Low levels of a Green–Sellin–Zachor potential, bounded by tangent power laws

In the continuum in three dimensions, H = −½∇² + V(r) in atomic units, with V(r) = −(1 + 30/(1 + 1.5(e^(2r) − 1)))/r. A level (n,ℓ) has n radial nodes and angular momentum ℓ. Bound (0,0), (0,1), (1,0), (0,2), (1,1), (2,0), (1,2) and (2,1), with errors relative to each level's binding energy.

Bounds are rounded outwards (lower ones down, upper ones up). Errors and gaps come from the printed numbers.

Here V′ = (1/r + 60/(r(3e^(2r) − 1)) + 360e^(2r)/(3e^(2r) − 1)²)/r is positive, and V″ = −2/r³ + 720(r − 1)e^(2r)/(r²(3e^(2r) − 1)²) − 120/(r³(3e^(2r) − 1)) − 4320e^(4r)/(r(3e^(2r) − 1)³). If V is a convex function of h(r), each tangent c + a h lies below V and bounds every level from below, by min–max. Concavity gives upper bounds. Any contact radius t is valid. The tables round the best t, and give the tangent's a and c, the level in the potential a h, and the bound that results. Errors are measured from the middle of the node count's intervals, in the last table.

For h = −1/r, rV″ + 2V′ = 720(1 − 6e^(2r)/(3e^(2r) − 1))e^(2r)/(3e^(2r) − 1)² is negative, so V is concave in h. Then a = 1 + 60/(3e^(2t) − 1) + 360t e^(2t)/(3e^(2t) − 1)² and c = 360e^(2t)/(3e^(2t) − 1)². The Coulomb levels give E ≤ c − 0.5a²/N², with N = n + ℓ + 1. This is best where t³V′ = t(1 + 60/(3e^(2t) − 1) + 360t e^(2t)/(3e^(2t) − 1)²) equals N².
level | N | t | a | c | level of a h | upper | error
(0,0) | 1 | 0.032 | 30.83556 | 79.420 | −475.416 | −395.9 | 0.61%
(0,1) | 2 | 0.139 | 28.795 | 54.20 | −103.64 | −49.4 | 5.9%
(1,0) | 2 | 0.139 | 28.795 | 54.20 | −103.64 | −49.4 | 11%
(0,2) | 3 | 0.44 | 20.4573 | 22.342 | −23.250 | −0.90 | 72%
(1,1) | 3 | 0.44 | 20.4573 | 22.342 | −23.250 | −0.90 | 86%
(2,0) | 3 | 0.44 | 20.4573 | 22.342 | −23.250 | −0.90 | 89%
(1,2) | 4 | 16 | 1.000 | 5×10⁻¹³ | −0.03125 | −0.0312 | 45%
(2,1) | 4 | 16 | 1.000 | 5×10⁻¹³ | −0.0313 | −0.031 | 85%

From below, V ≥ −31/r gives E ≥ −480.5/N²: −481 for (0,0), −120.2 for (0,1), −120.2 for (1,0), −53.4 for (0,2), −53.4 for (1,1), −53.4 for (2,0), −30.1 for (1,2) and −30.1 for (2,1).

A validated node count gives the true levels. They are shown with the gap between the best bounds above, the uncertified mean radius, and the local power 1 + rV″/V′ there:
level | E between | envelope gap | ⟨r⟩ | power
(0,0) | −398.35 and −398.34 | 21% | 0.0489 | −1.02
(0,1) | −52.48 and −52.47 | 135% | 0.177 | −1.17
(1,0) | −55.65 and −55.64 | 127% | 0.209 | −1.22
(0,2) | −3.272 and −3.271 | 1600% | 0.539 | −1.70
(1,1) | −6.373 and −6.372 | 824% | 0.570 | −1.75
(2,0) | −7.897 and −7.896 | 665% | 0.583 | −1.76
(1,2) | −0.05627 and −0.05626 | 53400% | 10.2 | −1.00
(2,1) | −0.2049 and −0.2048 | 14700% | 2.95 | −2.39

Of the seven steps between these levels in order of energy, the envelopes prove (0,0) < (1,0). Concavity in −1/r itself (Baumgartner–Grosse–Martin) puts (1,0) below (0,1), (1,1) below (0,2), (2,0) below (1,1) and (2,1) below (1,2), in fact by 3.2, 3.1, 1.5 and 0.15.